Closing an energy window from both sides: 6 electrons in 6 orbitals of the molecule CB(N)O

The molecule CH₆BNO (SMILES CB(N)O). Bond lengths in Å: B–N 1.41; N–H8 1.01. We keep 6 electrons in 6 localized RHF/6-31G* orbitals, and freeze the other 26. Filled in the mean field: 1 = σ(B–N), 2 = σ(N–H8), 3 = p(N). Empty: 4 = p(B), 5 = σ*(N–H8), 6 = σ*(B–N).

H = Σ h_pq E_pq + ½ Σ (pq|rs)(E_pq E_rs − δ_qr E_ps), where E_pq = a_p†a_q + b_p†b_q, and a and b annihilate up and down electrons. Our bounds are for this finite model, defined by these rounded integrals, with h_pq = h_qp, (pq|rs) = (qp|rs) = (rs|pq) and all others zero. Repulsion integrals under 10 were replaced by their mean field. All energies are in millihartree.
h11 = −3660, h22 = −3525, h33 = −3101, h44 = −1815, h55 = −2440, h66 = −2118, h12 = −221, h15 = −16, h16 = 509, h25 = −518, h26 = 32, h34 = 389, h56 = 21
(11|11) = 787, (11|22) = 484, (11|33) = 576, (11|44) = 439, (11|55) = 469, (11|66) = 640, (22|22) = 763, (22|33) = 523, (22|44) = 306, (22|55) = 684, (22|66) = 419, (33|33) = 592, (33|44) = 368, (33|55) = 489, (33|66) = 488, (44|44) = 465, (44|55) = 292, (44|66) = 453, (55|55) = 675, (55|66) = 406, (66|66) = 589
(12|12) = 23, (13|13) = 71, (14|14) = 17, (15|15) = 27, (16|16) = 135, (23|23) = 41, (25|25) = 170, (26|26) = 15, (34|34) = 61, (35|35) = 21, (36|36) = 24, (46|46) = 38, (56|56) = 17
(11|12) = 13, (11|15) = −20, (11|16) = −100, (11|25) = 131, (11|26) = −22, (11|34) = −51, (11|56) = 18, (22|12) = 30, (22|15) = 32, (22|16) = −110, (22|25) = 50, (22|34) = −103, (33|12) = 18, (33|16) = −109, (33|25) = 125, (33|34) = −98, (33|56) = 18, (44|16) = 34, (44|25) = 56, (44|26) = −15, (44|34) = 29, (55|12) = 17, (55|15) = 22, (55|16) = −111, (55|25) = 14, (55|34) = −95, (55|56) = 14, (66|15) = −17, (66|16) = −41, (66|25) = 107, (66|26) = −18, (66|34) = −20, (66|56) = 17
(12|15) = 20, (12|16) = −12, (12|25) = 13, (12|26) = −12, (12|56) = −13, (13|23) = 26, (13|24) = −13, (13|35) = 13, (13|36) = −17, (13|46) = 36, (14|36) = 17, (14|46) = 15, (15|26) = −11, (15|56) = −17, (16|25) = −55, (16|34) = 69, (16|56) = −12, (23|24) = −17, (23|35) = 24, (23|45) = −13, (24|35) = −11, (25|34) = −40, (25|56) = 10, (26|56) = 13, (35|45) = −10

We want a narrow window on the energy E of the lowest singlet. Is the lower bound or the trial state more at fault? The variational 2-RDM (two-electron reduced density matrix) lower bound, or bootstrap, is a semidefinite program. Its unknowns are the one- and two-body moments (expectation values), and it minimizes ⟨H⟩ under conditions that the true state meets. The moments that it finds, the minimizer, need not be those of any state. They can be taken real, and averaged over spin rotations and the changes of orbitals' signs that leave H unchanged. We start with the sum rules ⟨N⟩ = 6, ⟨E_pq N⟩ = 6⟨E_pq⟩ and ⟨S²⟩ = 0, and with ⟨O†O⟩ ≥ 0 for every O that removes two electrons (the P condition), adds two (Q) or moves one (G). At each step we try further conditions, going on to larger ones, up to a limit, if none gains much. We shortlist them by their results, and from that list keep the cheapest that gains at least half as much as the best. We then try some larger trial states, and take the smallest that would gain more than that condition did. As if full CI were out of reach, we allow at most 148 coefficients.

For orbital 1, say, α1 = a1†a1, β1 = b1†b1, α1′ = 1 − α1, n1 = E11, m1 = 2 − n1, S1 is its spin, and z1, s1 and d1 project on zero, single and double occupation. A configuration lists the number of electrons in each orbital. The upper bound comes from a cheap configuration-interaction (CI) trial state, here CI in the configurations 222000, 202020, 121101, 022002 and 112011, at −12400.944. Its main configurations, with their weights rounded down, are 222000 98.4%, 202020 0.72%, 121101 0.37%, 022002 0.27%, 112011 0.12%. We start from the minimizer's likeliest configuration, and add others, now and later, in order of their gains in perturbation theory. Numbers are computed in floating point unless they are called proved. Proved bounds are rounded outwards. Unproved energies and gains can be off by 1 in their last digit, as we round them so that they add up. Working uses the printed numbers, an expectation value given without working uses the unrounded moments, and a 0 may be a small number rounded.

Step 1. P, Q and G give −12410.709, which leaves a gap of 9.765. We show a few of the moments, rounded, in units of 10⁻⁴. We mostly pick ones that differ a lot from the trial state's, or that a test below depends on.
moment | meaning | trial state | minimizer
d5 | σ*(N–H8) doubly occupied | 72 | 87
m3 | holes in p(N) | 38 | 156
n4 | electrons in p(B) | 38 | 154
m2n5 | holes in σ(N–H8) times electrons in σ*(N–H8) | 301 | 358
m3n5 | holes in p(N) times electrons in σ*(N–H8) | 0 | 63
E43² | a pair from p(N) to p(B) | 0 | −1048
E32E54 | electrons from σ(N–H8) to p(N) and from p(B) to σ*(N–H8) | 22 | 156
Against the trial state, the minimizer changes the terms of H that move no electrons by +12.73. Among the others, it saves most on moving a pair from p(N) to p(B) (−6.39), then two electrons from σ(N–H8) and p(N) to p(B) and σ*(N–H8) (−5.70), then two electrons from σ(B–N) and p(N) to p(B) and σ*(B–N) (−2.83).
With K = n4 + n5 + n6 electrons excited, ⟨K(K − 1)⟩/⟨K⟩ would be 1 for double excitations alone. It is 1.00 in the trial state and 1.51 in the minimizer, whose excitations come in larger bunches.

Erdahl's T1 condition is ⟨O†O + OO†⟩ ≥ 0 for any sum O of products of three annihilators. The three-body terms cancel. T2 is like T1, but for products of a creator followed by two annihilators. The negative eigenvalues of the whole T1 matrix, over spin orbitals, add up to −464 in those units, with most weight on products of the orbitals 235 (12%), 125 (9%), 146 (6%) and 245 (6%). Those of T2 add up to −2136, led by 5†25 (4%), 6†25 (4%), 4†25 (3%) and 2†25 (3%).

To find the numbered tests, we scan thousands of simple inequalities at the minimizer, and pick a few that it breaks, favouring short ones with a large estimated gain.

(1) An odd number of electrons in σ(N–H8), p(N) and σ*(N–H8) leaves a net spin. With Y = m2 + m3 − n5 − 1 and T = S2 + S3 + S5, Y + 2Tz is odd, so its square is at least 1, and averaging over rotations gives 3Y² + 4T² ≥ 3.
⟨Y²⟩ = ⟨1 − m2 − m3 + 3 n5 + 2 z2 + 2 z3 + 2 d5 + 2 m2m3 − 2 m2n5 − 2 m3n5⟩ = 10000 − 188 − 156 + 3(191) + 2(84) + 2(40) + 2(87) + 2(47) − 2(358) − 2(63) = 9903
⟨T²⟩ = ⟨¾ s2 + ¾ s3 + ¾ s5 + 2 S2·S3 + 2 S2·S5 + 2 S3·S5⟩ = ¾(21) + ¾(76) + ¾(18) + 2(−11) + 2(−12) + 2(8) ≈ 56
⟨3Y² + 4T² − 3⟩ = 3(9903) + 4(56) − 30000 = −67, which is impossible. The trial state gives 11.2.

(2) This tests the amplitude for moving two electrons from σ(N–H8) and p(B) to p(N) and σ*(N–H8) with the T2 operators u = b5†a2a5 and v = b4†a3a5, writing (u,v) for ⟨u†v + vu†⟩.
(u,u) = ⟨α2α5β5′ + α2′α5′β5⟩ = ⟨½ n5 − d5 + ⅔ S2·S5⟩ = ½(191) − 87 + ⅔(−12) = 0.5
(v,v) = ⟨α3β4′α5 + α3′β4α5′⟩ = ⟨½ n5 + ¼ m3n4 − ¼ m3n5 − ¼ n4n5 + ⅓ S3·S4 + ⅓ S3·S5 + ⅓ S4·S5⟩ = ½(191) + ¼(225) − ¼(63) − ¼(49) + ⅓(−48) + ⅓(8) + ⅓(−11) ≈ 107
(u,v) = ⟨−a3†b5†b4a2⟩ = ⟨−⅓ E32E54 − ⅙ E52E34⟩ = −⅓(156) − ⅙(−137) ≈ −29.2
For O = 5u + v, (O,O) = 25(0.5) + 107 + 10(−29.2) = −172.5, which is impossible. The trial state gives 96. Mixing in 172.5/268.5 ≈ 64% of the trial state would repair it, so alone it can close at most that much of the gap.

T2′ extends T2 by letting each of its two squares add its own single annihilators, on any of the same orbitals, to O. Braces limit O to some orbitals. Three sets in braces give the orbitals for each of O's three factors. Doublet or quartet limits O to that spin. We can ask that a few orbitals have a positive reduced density matrix, with only the electron numbers and spins that the other orbitals can complete. Its higher moments are new unknowns, shared with any other condition on those orbitals.
A condition's cost is its number of Lagrange multipliers: one for an equation or inequality, and r(r + 1)/2 for each spin block with r rows, which makes 2034 for P, Q and G. Its least eigenvalue is that of its matrix at the current minimizer, in the moments' units, with a row for each distinct product of operators. Its gain is the rise in the bound when we add it and solve again. A density matrix has a row for each allowed state. Higher moments are chosen to make the least eigenvalue as large as possible, even where kept conditions share them.
To search for good orbitals for a type of condition, we estimate the gains of many choices, solve with up to three of the most promising, and list the best. Other candidates may just take the orbitals of a numbered test. In all we solve with 14 conditions, and list 8.
condition | cost | least eigenvalue | gain
(2) alone | 1 | – | 0.304
(2) with any coefficients | 3 | −6.7 | 0.317
(1) for every choice of orbitals | 20 | – | 0.052
T2′ on {6}†{2}{5} | 37 | −7.1 | 0.056
T2 on {3,5} | 39 | −2.0 | 0.003
quartet T2 on {2,4,5} | 45 | −6.9 | 0.180
density matrix of {2,3,5} | 105 | −0.52 | 0.162
T1 on {2,3}{4,5}{2,3,4,5} | 146 | −9.3 | 0.380
We keep (2) alone, and the gap falls to 9.461.

We can also lower the upper bound. The trial state has 7 coefficients, one for each spin-adapted configuration, and we try some with more.
trial state | coefficients | fall in energy
the same CI with 220200 and 211110 added | 10 | 4.447
the same CI with 220200, 211110, 220002 and 022020 added | 12 | 4.956
CI with a fixed number of electrons in each group of orbitals (2 in {1,6}, 2 in {2,5}, 2 in {3,4}) | 37 | 6.296
CISDT (up to three electrons moved from 222000) | 120 | 6.991
We move to the same CI with 220200 and 211110 added, at −12405.391, and the gap falls to 5.014.

Step 2.
moment | meaning | trial state | minimizer
d6 | σ*(B–N) doubly occupied | 27 | 35
m3 | holes in p(N) | 84 | 155
n4 | electrons in p(B) | 84 | 148
z2 | σ(N–H8) empty | 70 | 83
E61E43 | electrons from σ(B–N) to σ*(B–N) and from p(N) to p(B) | −1087 | −1331
⟨K(K − 1)⟩/⟨K⟩ is 1.53, against 1.00 in the trial state.

The negative eigenvalues of T1 add up to −434, led by 235 (10%), 125 (7%), 146 (7%) and 245 (6%). Those of T2 add up to −1961, led by 4†25 (3%), 6†25 (3%), 5†25 (3%) and 2†25 (3%).

(3) W = 2 S1·S6 + S4·S6 vanishes unless σ*(B–N) has an unpaired electron. If only orbital 1 has one too, W ≥ −3/2, and if only 4 has, W ≥ −¾. If both have, W is ¾ in the quartet and −¾ ± ½√3 in the doublets. So, rounding down, W ≥ −(13/8) s6.
⟨(13/8) s6 + 2 S1·S6 + S4·S6⟩ = (13/8)(55) + 2(−38) + (−20) ≈ −6.6, which is impossible. The trial state gives 5.1. So alone it can close at most 6.6/11.7 ≈ 56% of the gap.

(4) The spin of σ*(B–N) can couple to σ(N–H8) only while that holds one electron, and S2·S6 is −¾ in a singlet and ¼ in a triplet. So S2·S6 ≤ ¼ s2.
⟨¼ s2 − S2·S6⟩ = ¼(21) − 9 = −3.75, which is impossible. The trial state gives 3.5.

We solve with 16 conditions, and list 8.
condition | cost | least eigenvalue | gain
(3) alone | 1 | – | 0.020
density matrix of {2,6} | 15 | −1.7 | 0.005
density matrix of {1,3,6} | 105 | −0.34 | 0.145
density matrix of {1,4,6} | 105 | −0.16 | 0.064
T1 on {2,3}{4,5}{2,3,4,5} | 146 | −8.6 | 0.159
T1 on {1,2,5}{1,5,6}{1,5,6} | 163 | −13 | 0.312
quartet T2 on {2,3,4,5} | 300 | −10 | 0.348
T2′ on {2,5}†{2,5}{3,4} | 336 | −13 | 0.189
We keep T1 on {1,2,5}{1,5,6}{1,5,6}, and the gap falls to 4.702.

trial state | coefficients | fall in energy
CI with no singly occupied orbital (DOCI) | 20 | −11.064
CI with a fixed number of electrons in each group of orbitals (2 in {1,6}, 2 in {2,5}, 2 in {3,4}) | 37 | 1.849
CISD (up to two electrons moved from 222000) | 55 | 2.121
CISDT (up to three electrons moved from 222000) | 120 | 2.544
We move to CI with a fixed number of electrons in each group of orbitals (2 in {1,6}, 2 in {2,5}, 2 in {3,4}), at −12407.240, and the gap falls to 2.853.

Step 3.
moment | meaning | trial state | minimizer
d6 | σ*(B–N) doubly occupied | 28 | 34
z3 | p(N) empty | 29 | 43
m3n5 | holes in p(N) times electrons in σ*(N–H8) | 18 | 87
n4n5 | electrons in p(B) times electrons in σ*(N–H8) | 18 | 66
E61E43 | electrons from σ(B–N) to σ*(B–N) and from p(N) to p(B) | −1213 | −1302
Against the trial state, the minimizer changes the terms of H that move no electrons by +4.15. Among the others, it saves most on moving two electrons from σ(B–N) and p(N) to p(B) and σ*(B–N) (−1.33), then a pair from p(N) to σ*(B–N) (−1.06), then a pair from σ(N–H8) to σ*(N–H8) (−0.98).
⟨K(K − 1)⟩/⟨K⟩ is 1.39, against 1.00 in the trial state.

The negative eigenvalues of T1 add up to −362, led by 235 (12%), 146 (7%), 245 (7%) and 136 (6%). Those of T2 add up to −1436, led by 4†25 (5%), 3†25 (3%), 5†25 (3%) and 6†25 (3%).

(5) W = 3 S1·S6 − 5 S3·S6 vanishes unless σ*(B–N) has an unpaired electron. If only orbital 1 has one too, W ≥ −9/4, and if only 3 has, W ≥ −5/4. If both have, W is −½ in the quartet and −3 or 4 in the doublets. So W ≥ −3 s6.
⟨3 s6 + 3 S1·S6 − 5 S3·S6⟩ = −18, which is impossible. The trial state gives 14.5. So alone it can close at most 18/32.5 ≈ 55% of the gap.

(6) This tests the amplitude for moving two electrons from σ(N–H8) and p(B) to p(N) and σ*(N–H8) with the T2 operators u = b2†a2a4, v = b3†a3a4 and w = b2†a3a5.
(u,u) = ⟨α2β2′α4 + α2′β2α4′⟩ = ⟨½ m2 − z2 + ⅔ S2·S4⟩ = ½(186) − 79 + ⅔(−4) ≈ 11.3
(v,v) = ⟨α3β3′α4 + α3′β3α4′⟩ = ⟨½ m3 − z3 + ⅔ S3·S4⟩ = ½(154) − 43 + ⅔(−49) ≈ 1.3
(w,w) = ⟨β2′α3α5 + β2α3′α5′⟩ = ⟨½ m3 − ¼ m2m3 + ¼ m2n5 − ¼ m3n5 + ⅓ S2·S3 + ⅓ S2·S5 + ⅓ S3·S5⟩ = ½(154) − ¼(60) + ¼(346) − ¼(87) + ⅓(−2) + ⅓(−14) + ⅓(2) ≈ 122
(u,v) = ⟨−a2†b3†b2a3⟩ = ⟨⅔ S2·S3⟩ = ⅔(−2) ≈ −1.3
(u,w) = ⟨a3†a5†a4a2⟩ = ⟨⅙ E32E54 − ⅙ E52E34⟩ = ⅙(128) − ⅙(−140) ≈ 45
(v,w) = ⟨−a5†b3†b2a4⟩ = ⟨−⅓ E32E54 − ⅙ E52E34⟩ = −⅓(128) − ⅙(−140) ≈ −19.3
For O = 2u − 2v − w, (O,O) = 4(11.3) + 4(1.3) + 122 − 8(−1.3) − 4(45) + 4(−19.3) ≈ −74, which is impossible. The trial state gives 26. So alone it can close at most 74/100 ≈ 74% of the gap.

We solve with 13 conditions, and list 8.
condition | cost | least eigenvalue | gain
(5) alone | 1 | – | 0.018
(6) alone | 1 | – | 0.052
T2 on {1,2} | 39 | 7.7 | 0.000
density matrix of {2,5,6} | 105 | −0.55 | 0.129
T2 on {2,3}†{2,3}{4,5} | 172 | −8.2 | 0.107
T2′ on {3,4,6}†{2}{2,5} | 196 | −4.5 | 0.017
quartet T1 | 210 | −4.3 | 0.243
quartet T2 on {2,3,4,5} | 300 | −13 | 0.253
We keep the density matrix of {2,5,6}, and the gap falls to 2.724.

trial state | coefficients | fall in energy
the same CI with 220002, 022020 and 220020 added | 40 | 0.694
CISD (up to two electrons moved from 222000) | 55 | 0.272
multireference CISD (up to two electrons moved from 222000 or 202020) | 85 | 0.680
CI with at most two singly occupied orbitals | 110 | −12.143
We move to the same CI with 220002, 022020 and 220020 added, at −12407.934, and the gap falls to 2.030.

Step 4.
moment | meaning | trial state | minimizer
z2 | σ(N–H8) empty | 72 | 80
m3n5 | holes in p(N) times electrons in σ*(N–H8) | 23 | 83
n4n5 | electrons in p(B) times electrons in σ*(N–H8) | 18 | 66
S2·S4 | spin correlation of σ(N–H8) and p(B) | 4 | −2
E52² | a pair from σ(N–H8) to σ*(N–H8) | −1685 | −1751
⟨K(K − 1)⟩/⟨K⟩ is 1.34, against 1.00 in the trial state.

The negative eigenvalues of T1 add up to −293, led by 235 (14%), 245 (8%), 146 (7%) and 136 (5%). Those of T2 add up to −1173, led by 4†25 (4%), 3†25 (4%), 2†25 (3%) and 5†25 (3%).

(7) This tests the amplitude for moving two electrons from σ(N–H8) and p(B) to p(N) and σ*(N–H8) with the T2 operators u = b2†a2a4, v = b2†a3a5 and w = b5†a3a5.
(u,u) = ⟨α2β2′α4 + α2′β2α4′⟩ = ⟨½ m2 − z2 + ⅔ S2·S4⟩ = ½(185) − 80 + ⅔(−2) ≈ 11.2
(v,v) = ⟨β2′α3α5 + β2α3′α5′⟩ = ⟨½ m3 − ¼ m2m3 + ¼ m2n5 − ¼ m3n5 + ⅓ S2·S3 + ⅓ S2·S5 + ⅓ S3·S5⟩ = ½(155) − ¼(55) + ¼(344) − ¼(83) + ⅓(−3) + ⅓(−14) + ⅓(4) ≈ 125
(w,w) = ⟨α3α5β5′ + α3′α5′β5⟩ = ⟨½ n5 − d5 + ⅔ S3·S5⟩ = ½(194) − 83 + ⅔(4) ≈ 16.7
(u,v) = ⟨a3†a5†a4a2⟩ = ⟨⅙ E32E54 − ⅙ E52E34⟩ = ⅙(130) − ⅙(−141) ≈ 45
(u,w) = 0
(v,w) = ⟨b5†b2α3′ − b5†b2α5⟩ = ⟨−½ E52n5 + ⅓ E52m3 − ⅙ E53E32⟩ = −½(0) + ⅓(28) − ⅙(−6) ≈ 10.3
For O = 5u − 2v + w, (O,O) = 25(11.2) + 4(125) + 16.7 − 20(45) + 10(0) − 4(10.3) = −144.5, which is impossible. The trial state gives 85.

We solve with 10 conditions, and list 5.
condition | cost | least eigenvalue | gain
(7) with any coefficients | 6 | −4.9 | 0.045
quartet T1 | 210 | −4.1 | 0.213
quartet T2 on {2,3,4,5} | 300 | −12 | 0.242
T2 on {2,4,5} | 423 | −2.8 | 0.016
density matrix of {1,2,5,6} | 860 | −0.27 | 0.636
We keep the density matrix of {1,2,5,6}, and the gap falls to 1.394.

trial state | coefficients | fall in energy
the same CI with 112020, 022200 and 202002 added | 43 | 0.340
the same CI with 112020, 022200, 202002, 211101, 112002, 122010, 202011 and 121110 added | 50 | 0.497
CISDT (up to three electrons moved from 222000) | 120 | 0.001
The condition gained more, so the trial state stays.

Step 5.
moment | meaning | trial state | minimizer
m2n5 | holes in σ(N–H8) times electrons in σ*(N–H8) | 315 | 338
m3n5 | holes in p(N) times electrons in σ*(N–H8) | 23 | 69
n4n5 | electrons in p(B) times electrons in σ*(N–H8) | 18 | 65
E21 | an electron from σ(B–N) to σ(N–H8) | 0 | 21
E52² | a pair from σ(N–H8) to σ*(N–H8) | −1685 | −1731
Against the trial state, the minimizer changes the terms of H that move no electrons by +2.78. Among the others, it saves most on moving a pair from σ(N–H8) to σ*(N–H8) (−0.79), then an electron from σ(B–N) to σ(N–H8) (−0.74), then two electrons from σ(B–N) and p(N) to p(B) and σ*(B–N) (−0.73).
⟨K(K − 1)⟩/⟨K⟩ is 1.26, against 1.00 in the trial state.

The negative eigenvalues of T1 add up to −189, led by 235 (16%), 344 (7%), 146 (7%) and 234 (6%). Those of T2 add up to −831, led by 4†25 (5%), 3†34 (4%), 5†25 (3%) and 5†34 (3%).

(8) An odd number of electrons in σ(N–H8), p(B) and σ*(N–H8) leaves a net spin. With Y = m2 + n4 − n5 − 1 and T = S2 + S4 + S5, Y + 2Tz is odd, so 3Y² + 4T² ≥ 3.
⟨Y²⟩ = ⟨1 − m2 − n4 + 3 n5 + 2 z2 + 2 d4 + 2 d5 + 2 m2n4 − 2 m2n5 − 2 n4n5⟩ = 10000 − 184 − 141 + 3(189) + 2(77) + 2(31) + 2(80) + 2(46) − 2(338) − 2(65) = 9904
⟨T²⟩ = ⟨¾ s2 + ¾ s4 + ¾ s5 + 2 S2·S4 + 2 S2·S5 + 2 S4·S5⟩ = ¾(29) + ¾(79) + ¾(29) + 2(2) + 2(−15) + 2(−12) ≈ 53
⟨3Y² + 4T² − 3⟩ = 3(9904) + 4(53) − 30000 = −76, which is impossible. The trial state gives 63.

We solve with 12 conditions, and list 6.
condition | cost | least eigenvalue | gain
density matrix of {2,4,5} | 105 | −0.52 | 0.040
quartet T2 on {2,3,4,5} | 300 | −8.2 | 0.165
T2 on {2,4,5} | 423 | −4.8 | 0.023
T1 on {4,6}{2,4,5}{1,3,4,6} | 606 | −4.4 | 0.215
density matrix of {2,3,4,5} | 860 | −0.41 | 0.334
T2′ on {2,3,5}†{2,3}{3,4,5} | 981 | −12 | 0.121
We keep T1 on {4,6}{2,4,5}{1,3,4,6}, and the gap falls to 1.179.

trial state | coefficients | fall in energy
the same CI with 112020, 022200 and 202002 added | 43 | 0.340
the same CI with 112020, 022200, 202002, 211101, 112002, 122010, 202011 and 121110 added | 50 | 0.497
CISDT (up to three electrons moved from 222000) | 120 | 0.001
We move to the same CI with 112020, 022200 and 202002 added, at −12408.274, and the gap falls to 0.839.

Step 6.
moment | meaning | trial state | minimizer
z3 | p(N) empty | 31 | 38
m3n5 | holes in p(N) times electrons in σ*(N–H8) | 23 | 49
n4n5 | electrons in p(B) times electrons in σ*(N–H8) | 18 | 42
E32E54 | electrons from σ(N–H8) to p(N) and from p(B) to σ*(N–H8) | 116 | 131
E52E43 | electrons from σ(N–H8) to σ*(N–H8) and from p(N) to p(B) | 679 | 733

The negative eigenvalues of T1 add up to −75, led by 235 (17%), 234 (8%), 134 (7%) and 245 (7%). Those of T2 add up to −382, led by 4†25 (4%), 3†34 (4%), 3†25 (4%) and 2†25 (4%).

(9) This tests the amplitude for moving two electrons from σ(N–H8) and p(B) to p(N) and σ*(N–H8) with the T2 operators u = b3†a3a4, v = b1†a1a4 and w = b2†a3a5.
(u,u) = ⟨α3β3′α4 + α3′β3α4′⟩ = ⟨½ m3 − z3 + ⅔ S3·S4⟩ = ½(147) − 38 + ⅔(−48) = 3.5
(v,v) = ⟨α1β1′α4 + α1′β1α4′⟩ = ⟨½ m1 − z1 + ⅔ S1·S4⟩ = ½(122) − 32 + ⅔(11) ≈ 36
(w,w) = ⟨β2′α3α5 + β2α3′α5′⟩ = ⟨½ m3 − ¼ m2m3 + ¼ m2n5 − ¼ m3n5 + ⅓ S2·S3 + ⅓ S2·S5 + ⅓ S3·S5⟩ = ½(147) − ¼(33) + ¼(334) − ¼(49) + ⅓(−7) + ⅓(−16) + ⅓(7) ≈ 131
(u,v) = ⟨−a1†b3†b1a3⟩ = ⟨⅔ S1·S3⟩ = ⅔(−16) ≈ −10.7
(u,w) = ⟨−a5†b3†b2a4⟩ = ⟨−⅓ E32E54 − ⅙ E52E34⟩ = −⅓(131) − ⅙(−144) ≈ −19.7
(v,w) = 0
For O = 7u + 2v + w, (O,O) = 49(3.5) + 4(36) + 131 + 28(−10.7) + 14(−19.7) + 4(0) ≈ −129, which is impossible. The trial state gives 59. So alone it can close at most 129/188 ≈ 69% of the gap.

We solve with 13 conditions, and list 7.
condition | cost | least eigenvalue | gain
(9) alone | 1 | – | 0.025
(9) with any coefficients | 6 | −2.4 | 0.025
quartet T1 | 210 | −0.38 | 0.010
T1 on {1,2,3}{1,2,3}{4,5,6} | 423 | −3.3 | 0.053
T2 on {2,4,5} | 423 | −0.52 | 0.002
density matrix of {2,3,4,5} | 860 | −0.20 | 0.201
T2′ on {1,2,5}†{3,4}{2,5,6} | 1347 | −7.2 | 0.057
We keep the density matrix of {2,3,4,5}, and the gap falls to 0.638.

trial state | coefficients | fall in energy
the same CI with 211101, 112002 and 202011 added | 47 | 0.130
the same CI with 211101, 112002, 202011, 122010, 210201, 121110, 112200 and 212001 added | 53 | 0.178
The condition gained more, so the trial state stays.

We stop here, at our limit of six steps.

These six additions cost 2595. Leaving out each addition in turn would lose 0.000, 0.000, 0.000, 0.578, 0.082 and 0.201. So T1 on {1,2,5}{1,5,6}{1,5,6}, for one, could now be dropped. For comparison, with the last trial state, P, Q and G would leave 0.655 with all of T1 at a cost of 2695, or 0.267 with all of T2′ at a cost of 30201.

For the conditions that we kept, the Lagrange multipliers write H as a constant plus terms with nonnegative expectation values (a sum-of-squares certificate, too long to print). Rounding them and the trial state, checking in exact arithmetic and rounding the result outwards proves −12408.913 ≤ E ≤ −12408.274.
Evaluating the certificate in the trial state shows where the remaining gap is, rounded so as to add up: 0.047 in P, 0.020 in Q, 0.381 in G, 0.002 in the density matrix of {2,5,6}, 0.149 in the density matrix of {1,2,5,6}, 0.020 in T1 on {4,6}{2,4,5}{1,3,4,6} and 0.019 in the density matrix of {2,3,4,5}. The other conditions have under 0.001 each. Full CI, which is affordable here, gives −12408.485, so 0.211 of the gap is the trial state's own error.